Weighted clusters for a compass-type model on the J₁–J₂ diamond lattice, K = (1, 0.3, 0.5)

Spins 1/2 with Pauli matrices σ = (X, Y, Z) sit on the infinite J₁–J₂ diamond lattice. Its 3D cell has two sites (A1, A2), and A2(1,0,0) is A2 shifted by (1,0,0) cells. Each cell's 16 bonds form three symmetry classes:
class 1, K₁ = 1: x-bonds A1–A2, A1–A2(1,0,0), A1–A2(0,1,0), A1–A2(0,0,−1) (first neighbours, making a connected net)
class 2, K₂ = 0.3: x-bonds A1–A1(1,0,0), A1–A1(0,1,1), A2–A2(1,0,0), A2–A2(0,1,1) (second neighbours, making sheets)
class 3, K₃ = 0.5: y-bonds A1–A1(0,1,0), A1–A1(1,0,1), A2–A2(0,0,1), A2–A2(1,−1,0); z-bonds A1–A1(0,0,1), A1–A1(1,−1,0), A2–A2(0,1,0), A2–A2(1,0,1) (second neighbours, making separate nets)
H = Σ K σᵞᵢσᵞⱼ counts each bond once. Here γ is the bond's own axis. Bound the ground-state energy per site, e.

Bounds are rounded outwards (lower ones down, upper ones up). Unless stated otherwise, gaps and percentages come from the printed numbers.

Let k₁, k₂, k₃ be the means of ⟨σᵞσᵞ⟩ over each class. Then e = 2k₁ + 0.6 k₂ + 2k₃. A symmetry that permutes the bonds' axes permutes X, Y and Z with them, by a rotation that includes time reversal if the permutation is odd. A site's half of its bonds splits by axis into anticommuting sums, with norms (2.6, 1, 1) at A1. Their squares add, so e ≥ −√(2.6² + 1² + 1²) ≥ −2.9598.

Any state bounds e from above. These repeat a unit along the given cell vectors, perhaps with commuting or disjoint gates on top, so that interval arithmetic can evaluate them on the infinite lattice.
optimized unit | repeated by | e ≤
two unentangled spins | (1,0,0) (0,1,0) (0,0,1) | −1.4 + 10⁻⁶
two spins with 16 commuting gates exp(−iθSᶻSᶻ), one a bond, in local axes | (1,0,0) (0,1,0) (0,0,1) | −1.4866
one 16-site cluster | (2,0,2) (1,1,0) (1,−2,−1) | −1.4338
one 14-site cluster joined by three 4-site and one 2-site gate | (2,−1,0) (1,0,2) (0,2,1) | −1.4447

For Anderson's cluster bound, spread one cell's total couplings, 4 for k₁, 1.2 for k₂ and 4 for k₃, over the matching terms in a cluster, to make an operator W. Averaged over its symmetry copies, ⟨W⟩ = 2e in the ground state, so e ≥ λ/2 for its lowest eigenvalue λ. The weights can be tuned, and other terms added with weights that cancel over equivalent places, since neither changes that average. These are five of 38 clusters tried with tuned weights, each the best trade-off of bound and simplicity in its size range, except IV, picked as a weaker contrast:
I, a square with two of its 36 neighbours: A1, A2, A2(0,1,1), A1(0,1,1), A1(0,0,1), A2(0,1,0)
II, a square with four of its 36 neighbours: A1, A2, A2(0,1,1), A1(0,1,1), A1(0,0,1), A2(0,1,0), A1(−1,0,0), A1(−1,1,0)
III, a triangle with eight of its 30 neighbours: A1, A2, A1(−1,0,0), A1(−1,1,0), A1(−1,0,−1), A2(1,0,0), A2(−1,0,0), A2(0,1,0), A2(0,0,−1), A2(−1,1,0), A2(−1,0,−1)
IV, A1 with four of its 16 neighbours and six further sites: A1, A2, A2(1,0,0), A2(0,1,0), A2(0,0,−1), A2(1,−1,0), A2(1,0,1), A2(0,1,−1), A2(−1,1,−1), A1(1,−1,1), A1(−1,1,−1)
V, a triangle with ten of its 30 neighbours: A1, A2, A1(−1,0,0), A1(0,−1,0), A1(0,0,1), A1(−1,1,0), A1(−1,0,−1), A2(1,0,0), A2(−1,0,0), A2(0,1,0), A2(0,0,−1), A2(−1,1,0), A2(−1,0,−1)

The table has certified lower bounds on e, with the number of free weights in brackets. The gap is from a row's best bound to the best trial state's energy, relative to that energy's magnitude, 1.4866.
cluster | sites | bonds by class | equal weights | tuned weights | added pair terms | added four-site terms | gap | seconds
I | 6 | 6+2+4 | −2.0928 | −1.9407 (1) | −1.9407 (4) | none free | 31% | 0.3
II | 8 | 8+3+8 | −2.0163 | −1.8833 (16) | −1.8537 (68) | not run | 25% | 1
III | 11 | 12+8+12 | −1.8726 | −1.7747 (9) | −1.7315 (27) | not run | 16% | 4
IV | 11 | 8+4+12 | −1.9824 | −1.9426 (3) | −1.7759 (11) | not run | 19% | 1
V | 13 | 14+9+16 | −1.7415 | −1.6637 (12) | −1.6410 (43) | not run | 10% | 29
On V, tuned weights close 31% of the gap from −1.7415 and added pair terms 8.9%.

Number the sites of V from 1 to 13. Each row's terms share its weight evenly.
for | terms | equal weight | mean in a ground state of that W | tuned weight
k₁ | 1–2, 2–3 | 4/7 | −0.552 | 1.07
k₁ | 1–8, 3–9 | 4/7 | −0.607 | 0.38
k₁ | 1–10, 1–11, 3–12, 3–13 | 8/7 | −0.591 | 1.25
k₁ | 2–4, 2–5 | 4/7 | −0.695 | 0.67
k₁ | 6–10, 6–12, 7–11, 7–13 | 8/7 | −0.650 | 0.63
k₂ | 1–3 | 2/15 | 0.336 | 0.22
k₂ | 2–8, 2–9 | 4/15 | 0.349 | 0.35
k₂ | 4–5 | 2/15 | 0.638 | 0.18
k₂ | 6–7 | 2/15 | 0.465 | −0.05
k₂ | 10–11, 12–13 | 4/15 | 0.372 | 0.34
k₂ | 10–12, 11–13 | 4/15 | 0.417 | 0.16
k₃ | 1–4, 1–5, 3–4, 3–5 | 1 | −0.340 | 1.14
k₃ | 1–6, 1–7, 3–6, 3–7 | 1 | −0.323 | 1.56
k₃ | 2–10, 2–11, 2–12, 2–13 | 1 | −0.304 | 1.2
k₃ | 8–10, 8–11, 9–12, 9–13 | 1 | −0.535 | 0.1
Equal weights let k₃ be −0.535 on 8–10 but −0.304 on the equivalent 2–10. Tuning gives these two terms the weights 0.025 and 0.30, and both means become −0.419 in a mixture of the tuned W's lowest states. With these rounded weights, interval Cholesky factorization proves W ≥ −3.3273, so e ≥ −1.6637.

That optimum still tells apart operators that the lattice makes equivalent. Added terms equalize the sets (a), (b) and (c) in turn, each the best of up to four tried, using eleven of the 31 further free weights.
set | added terms | mean just before its turn | weight
(a) | Y₁Y₅, Y₃Y₄, Z₃Z₅, Z₁Z₄ | 0.353 | −0.133
(a) | Y₁Y₆, Y₃Y₇, Z₃Z₆, Z₁Z₇ | 0.315 | 0.269
(a) | Y₂Y₁₀, Y₂Y₁₃, Z₂Z₁₁, Z₂Z₁₂ | 0.273 | −0.225
(a) | Y₉Y₁₂, Y₈Y₁₁, Z₈Z₁₀, Z₉Z₁₃ | 0.482 | 0.089
(b) | Y₁Y₃, Z₁Z₃ | −0.198 | 0.128
(b) | Y₂Y₈, Y₂Y₉, Z₂Z₈, Z₂Z₉ | −0.157 | 0.108
(b) | Y₄Y₅, Z₄Z₅ | −0.269 | −0.162
(b) | Y₆Y₇, Z₆Z₇ | −0.234 | 0.031
(b) | Y₁₀Y₁₁, Y₁₂Y₁₃, Z₁₀Z₁₁, Z₁₂Z₁₃ | −0.253 | −0.076
(b) | Y₁₀Y₁₂, Y₁₁Y₁₃, Z₁₀Z₁₂, Z₁₁Z₁₃ | −0.215 | −0.029
(c) | X₁X₅, X₃X₄, X₃X₅, X₁X₄ | 0.554 | 0.068
(c) | X₃X₆, X₁X₆, X₁X₇, X₃X₇ | 0.533 | −0.522
(c) | X₂X₁₀, X₂X₁₁, X₂X₁₂, X₂X₁₃ | 0.551 | 0.248
(c) | X₉X₁₂, X₈X₁₀, X₈X₁₁, X₉X₁₃ | 0.576 | 0.206
The 15 earlier weights are now 1.061, 0.653, 1.296, 0.663, 0.327, 0.255, 0.308, 0.17, 0.105, 0.283, 0.079, 1.385, 1.621, 0.838, 0.156. With this rounding, W ≥ −3.2849, so e ≥ −1.6425, a gain of 0.0212. With unrounded weights, the three steps bring 56%, 27% and 17% of the gain. The table's −1.6410 comes from a separate certificate, with all 43 free weights tuned to seven decimals.

The best lower bound is the table's entry for V with added pair terms, whose certificate isn't printed. So −1.6410 ≤ e ≤ −1.4866, which is 0.0866 to 0.2410 below the unentangled state's −1.4.
uncertified mean | optimum of cluster V | best trial state | difference × coefficient in e
k₁ | −0.5226 | −0.9418 | −0.8384
k₂ | 0.2913 | 0.9421 | 0.3905
k₃ | −0.3853 | −0.0842 | 0.6022
The last column adds up to 0.1543, which differs from cluster V's gap of 0.1544 owing to rounding.

Retuning cluster III, without added terms, at other values of K₂ gives these bounds, beside its uncertified means:
K₂ | e ≥ | k₁ | k₂ | k₃
−0.3 | −2.7227 | −0.94 | 0.94 | −0.14
−0.1 | −2.3533 | −0.91 | 0.90 | −0.18
0.1 | −2.0095 | −0.83 | 0.79 | −0.26
0.5 | −1.7747 | −0.31 | −0.17 | −0.49
0.7 | −1.8939 | −0.23 | −0.40 | −0.44
1.1 | −2.3971 | −0.03 | −0.86 | −0.22
Used as a trial state at another K₂, the original ground state has energy e + (2k₂)(K₂ − 0.3), which can't be below that row's bound. Since e ≤ −1.4866, K₂ = 0.7 gives k₂ ≥ (−1.8939 + 1.4866)/0.8 ≥ −0.510.